Moment hierarchy for a compass–Heisenberg-type model on the frustrated bilayer triangular lattice, K = (−1, −1, −1), J = −0.1

Spins 1/2 with Pauli matrices σ = (X, Y, Z) sit on the infinite frustrated bilayer triangular lattice. Its 2D cell has two sites (A1, A2), and A1(1,0) is A1 shifted by (1,0) cells. Each cell's 13 bonds form three symmetry classes:
class 1, K₁ = −1: x-bonds A1–A1(1,0), A1–A1(0,1), A1–A1(1,−1), A2–A2(1,0), A2–A2(0,1), A2–A2(1,−1) (in a layer, making separate nets)
class 2, K₂ = −1: y-bond A1–A2 (rungs, making dimers)
class 3, K₃ = −1: z-bonds A1–A2(1,0), A1–A2(−1,0), A1–A2(0,1), A1–A2(0,−1), A1–A2(1,−1), A1–A2(−1,1) (diagonals between the layers, making a connected net)
H = Σ K σᵞᵢσᵞⱼ + J Σ σᵢ·σⱼ counts each bond once, with J = −0.1. Here γ is the bond's own axis. Bound the ground-state energy per site, e.

Bounds and proved ranges are rounded outwards (lower ends down, upper ends up). Gaps and percentages come from the printed numbers.

Let k₁, k₂, k₃ be the means of ⟨σᵞσᵞ⟩ over each class and c₁, c₂, c₃ those of ⟨σ·σ⟩ over each class. Then e = −3k₁ − 0.5 k₂ − 3k₃ − 0.3 c₁ − 0.05 c₂ − 0.3 c₃. One bond is diagonal in Bell states, with levels 1.3, 0.9, −1.1, −1.1. Term by term, e ≥ −(13/2) × 1.1 = −7.1500.

Any state bounds e from above. These repeat a unit along the given cell vectors, perhaps with commuting or disjoint gates on top, so that interval arithmetic can evaluate them on the infinite lattice.
optimized unit | repeated by | e ≤
two unentangled spins | (1,0) (0,1) | −3.65 + 10⁻⁶
two spins with 13 commuting gates exp(−iθSᶻSᶻ), one a bond, in local axes | (1,0) (0,1) | −3.7872
one 16-site cluster | (3,−2) (1,2) | −3.7368
one 16-site cluster joined by three 4-site gates | (3,−2) (1,2) | −3.7565

The matrix ⟨P†Q⟩ over any list of operators is positive semidefinite in every state. A ground state averaged over symmetries keeps its energy, so entries can be equated under translations and 24 point operations, and many vanish or coincide by spin symmetries and time reversal. Optimizing over the remaining entries, or moments, is a semidefinite program, whose dual certificate is verified in interval arithmetic. The list is centred on A1, with 1 included, and reach is the sum of an operator's sites' distances from the centre, in bonds. For example, with A1, A1(1,0), A2, A2(1,0) as sites 0 to 3, the matrix's real part includes
P \ Q | X₀ | X₁ | X₂ | iZ₀Y₂ | iZ₀Y₃
X₀ | 1 | k₁ | ⟨X₀X₂⟩ | k₂ | ⟨Y₀Y₃⟩
X₁ | k₁ | 1 | ⟨X₁X₂⟩ | 0 | 0
X₂ | ⟨X₀X₂⟩ | ⟨X₁X₂⟩ | 1 | −⟨Z₀Z₂⟩ | 0
iZ₀Y₂ | k₂ | 0 | −⟨Z₀Z₂⟩ | 1 | ⟨Y₂Y₃⟩
iZ₀Y₃ | ⟨Y₀Y₃⟩ | 0 | 0 | ⟨Y₂Y₃⟩ | 1

rung | operators added (how many) | moments | e ≥ | relative gap to −3.7872 | seconds
1 | X, Y, Z to reach 1 (42); H's own bond strings to reach 1 (39) | 21 | −3.9892 | 5.3% | <0.1
2 | X, Y, Z to reach 4 (366); H's own bond strings to reach 2 (165) | 477 | −3.9892 | 5.3% | 0.9
3 | other Pauli strings on bonds to reach 2 (330) | 807 | −3.8565 | 1.8% | 3
4 | X, Y, Z to reach 6 (762); products of spins two steps apart to reach 2 (540) | 2985 | −3.8258 | 1.0% | 35

Starting from rung 3's −3.8565, each group of operators is either dropped or extended by one shell, and the extensions' gains were used to choose rung 4:
operators | e ≥ if dropped | next reach (how many) | moments | e ≥ if extended
X, Y, Z | −3.9865 | 5 (546) | 873 | −3.8511
H's own bond strings | −3.8566 | 3 (381) | 1485 | −3.8565
other Pauli strings on bonds | −3.9892 | 3 (762) | 1743 | −3.8512
products of spins two steps apart | absent | 2 (540) | 2841 | −3.8316
Dropping other Pauli strings on bonds costs most, 0.1327 or 191% of that rung's gap. Of the extensions that were run, that of products of spins two steps apart gains most, 0.0249 or 36% of that rung's gap.

Rung 4 raises the −7.1500 found by hand to −3.8258, with a separate certificate that isn't printed. So −3.8258 ≤ e ≤ −3.7872, which is 0.1372 to 0.1758 below the unentangled state's −3.65. Diagonalizing 16 sites with periods (3,−2) (1,2) gives an uncertified −3.8844, which the lower bound rules out for the infinite lattice. Minimizing and maximizing a mean under rung 3 and e ≤ −3.7872 bounds it too.
symmetry-averaged mean | rung 4, uncertified | best trial state | proved range
k₁ | 0.248 | 0.087 | 0.059 to 0.975
k₂ | 0.064 | 0.060 | −0.078 to 0.209
k₃ | 0.809 | 0.957 | not run
c₁ | 0.974 | 0.976 | not run
c₂ | 0.953 | 0.965 | not run
c₃ | 0.938 | 0.949 | 0.681 to 0.996

At other values of J, rung 3 and a state with commuting gates, its repeating unit and angles chosen afresh for each row, give these bounds, beside some of the rung's uncertified means:
J | e ≥ | e ≤ | relative gap | c₁ | c₂ | c₃
−0.7 | −7.6762 | −7.6177 | 0.77% | 0.99 | 0.99 | 0.99
−0.5 | −6.3919 | −6.3313 | 0.96% | 0.99 | 0.99 | 0.98
−0.3 | −5.1155 | −5.0446 | 1.4% | 0.98 | 0.98 | 0.97
0.1 | −3.1580 | −3.1398 | 0.58% | 0.98 | −0.80 | −0.80
0.3 | −3.1735 | −3.1703 | 0.10% | 0.99 | −0.94 | −0.92
0.7 | −3.3712 | −3.3670 | 0.12% | 0.99 | −1.02 | −1.06